The minimal polynomial of an Ising–XXZ model on a triangle

Each site has a spin ½ with Pauli matrices X, Y, Z, and a string is a product of these. Without writing a matrix, find the lowest eigenvalue E₀ of
  (a) H = −Z₁Z₂ − Z₁Z₃ − Z₂Z₃ + 2X₂X₃ + 2Y₂Y₃
  (b) H = −2Z₁Z₂ − 2Z₁Z₃ − 2Z₂Z₃ + X₂X₃ + Y₂Y₃
  (c) H = 3Z₁Z₂ + 3Z₁Z₃ + 3Z₂Z₃ + 4X₁X₃ + 4Y₁Y₃
  (d) H = 2Z₁Z₂ + 2Z₁Z₃ + 2Z₂Z₃ + X₁X₃ + Y₁Y₃

(a) In H², only commuting pairs leave cross terms:
  2(−Z₁Z₂)(−Z₁Z₃) = 2Z₂Z₃
  2(−Z₁Z₂)(−Z₂Z₃) = 2Z₁Z₃
  2(−Z₁Z₃)(−Z₂Z₃) = 2Z₁Z₂
  2(−Z₂Z₃)(2X₂X₃) = 4Y₂Y₃
  2(−Z₂Z₃)(2Y₂Y₃) = 4X₂X₃
  2(2X₂X₃)(2Y₂Y₃) = −8Z₂Z₃
Multiplying on,
  H² = 11 − 6Z₂Z₃ + 2Z₁Z₃ + 2Z₁Z₂ + 4Y₂Y₃ + 4X₂X₃
  H³ = 18 − 7Z₁Z₂ − 7Z₁Z₃ − 31Z₂Z₃ + 38X₂X₃ + 38Y₂Y₃

Try H³ = a + bH + cH². Three of the coefficients require
  constant: a + 11c = 18
  Z₁Z₂: −b + 2c = −7
  Z₂Z₃: −b − 6c = −31
The only solution is a = −15, b = 13, c = 3, and it fits every string. No lower degree works, so the eigenvalues are exactly the roots of x³ − 3x² − 13x + 15 = (x − 5)(x − 1)(x + 3). The lowest root is −3.

Dividing out that root leaves q(x) = x² − 6x + 5, with q(E₀) = 32, and the projector on the lowest level is
  q(H)/q(E₀) = (1/2)[1 + (1/2)Z₁Z₂ + (1/2)Z₁Z₃ − (1/2)X₂X₃ − (1/2)Y₂Y₃].
Its trace is 8·(1/2) = 4, the number of ground states, and each coefficient in the bracket is that string's mean over them. As a check, ⟨H⟩ = −1/2 − 1/2 + 2·(−1/2) + 2·(−1/2) = −3.

(b) The cross terms are
  2(−2Z₁Z₂)(−2Z₁Z₃) = 8Z₂Z₃
  2(−2Z₁Z₂)(−2Z₂Z₃) = 8Z₁Z₃
  2(−2Z₁Z₃)(−2Z₂Z₃) = 8Z₁Z₂
  2(−2Z₂Z₃)(X₂X₃) = 4Y₂Y₃
  2(−2Z₂Z₃)(Y₂Y₃) = 4X₂X₃
  2(X₂X₃)(Y₂Y₃) = −2Z₂Z₃
Multiplying on,
  H² = 14 + 6Z₂Z₃ + 8Z₁Z₃ + 8Z₁Z₂ + 4Y₂Y₃ + 4X₂X₃
  H³ = −36 − 56Z₁Z₂ − 56Z₁Z₃ − 68Z₂Z₃ + 16X₂X₃ + 16Y₂Y₃
  H⁴ = 392 + 264Z₂Z₃ + 320Z₁Z₃ + 320Z₁Z₂ + 64Y₂Y₃ + 64X₂X₃

Try H⁴ = a + bH + cH² + dH³. Four of the coefficients require
  constant: a + 14c − 36d = 392
  Z₁Z₂: −2b + 8c − 56d = 320
  Z₂Z₃: −2b + 6c − 68d = 264
  X₂X₃: b + 4c + 16d = 64
The only solution is a = 0, b = −48, c = 28, d = 0, which fits every string and gives x⁴ − 28x² + 48x = x(x − 4)(x − 2)(x + 6). The lowest root is −6.

Now q(x) = x³ − 6x² + 8x, with q(E₀) = −480, and
  q(H)/q(E₀) = (1/4)[1 + Z₁Z₂ + Z₁Z₃ + Z₂Z₃].
Its trace is 8·(1/4) = 2. As a check, ⟨H⟩ = −2 − 2 − 2 = −6.

(c) The cross terms are
  2(3Z₁Z₂)(3Z₁Z₃) = 18Z₂Z₃
  2(3Z₁Z₂)(3Z₂Z₃) = 18Z₁Z₃
  2(3Z₁Z₃)(3Z₂Z₃) = 18Z₁Z₂
  2(3Z₁Z₃)(4X₁X₃) = −24Y₁Y₃
  2(3Z₁Z₃)(4Y₁Y₃) = −24X₁X₃
  2(4X₁X₃)(4Y₁Y₃) = −32Z₁Z₃
Multiplying on,
  H² = 59 + 18Z₂Z₃ − 14Z₁Z₃ + 18Z₁Z₂ − 24Y₁Y₃ − 24X₁X₃
  H³ = −126 + 189Z₁Z₂ + 477Z₁Z₃ + 189Z₂Z₃ + 364X₁X₃ + 364Y₁Y₃
  H⁴ = 5477 + 1620Z₂Z₃ − 2156Z₁Z₃ + 1620Z₁Z₂ − 3504Y₁Y₃ − 3504X₁X₃

Try H⁴ = a + bH + cH² + dH³. Four of the coefficients require
  constant: a + 59c − 126d = 5477
  Z₁Z₂: 3b + 18c + 189d = 1620
  Z₁Z₃: 3b − 14c + 477d = −2156
  X₁X₃: 4b − 24c + 364d = −3504
The only solution is a = −1485, b = −168, c = 118, d = 0, which fits every string and gives x⁴ − 118x² + 168x + 1485 = (x − 9)(x − 5)(x + 3)(x + 11). The lowest root is −11.

Now q(x) = x³ − 11x² + 3x + 135, with q(E₀) = −2560, and
  q(H)/q(E₀) = (1/4)[1 − Z₁Z₃ − X₁X₃ − Y₁Y₃].
Its trace is 8·(1/4) = 2. As a check, ⟨H⟩ = 3·(−1) + 4·(−1) + 4·(−1) = −11.

(d) The cross terms are
  2(2Z₁Z₂)(2Z₁Z₃) = 8Z₂Z₃
  2(2Z₁Z₂)(2Z₂Z₃) = 8Z₁Z₃
  2(2Z₁Z₃)(2Z₂Z₃) = 8Z₁Z₂
  2(2Z₁Z₃)(X₁X₃) = −4Y₁Y₃
  2(2Z₁Z₃)(Y₁Y₃) = −4X₁X₃
  2(X₁X₃)(Y₁Y₃) = −2Z₁Z₃
Multiplying on,
  H² = 14 + 8Z₂Z₃ + 6Z₁Z₃ + 8Z₁Z₂ − 4Y₁Y₃ − 4X₁X₃
  H³ = 36 + 56Z₁Z₂ + 68Z₁Z₃ + 56Z₂Z₃ + 16X₁X₃ + 16Y₁Y₃
  H⁴ = 392 + 320Z₂Z₃ + 264Z₁Z₃ + 320Z₁Z₂ − 64Y₁Y₃ − 64X₁X₃

Try H⁴ = a + bH + cH² + dH³. Four of the coefficients require
  constant: a + 14c + 36d = 392
  Z₁Z₂: 2b + 8c + 56d = 320
  Z₁Z₃: 2b + 6c + 68d = 264
  X₁X₃: b − 4c + 16d = −64
The only solution is a = 0, b = 48, c = 28, d = 0, which fits every string and gives x⁴ − 28x² − 48x = x(x − 6)(x + 2)(x + 4). The lowest root is −4.

Now q(x) = x³ − 4x² − 12x, with q(E₀) = −80, and
  q(H)/q(E₀) = (1/4)[1 − Z₁Z₃ − X₁X₃ − Y₁Y₃].
Its trace is 8·(1/4) = 2. As a check, ⟨H⟩ = 2·(−1) − 1 − 1 = −4.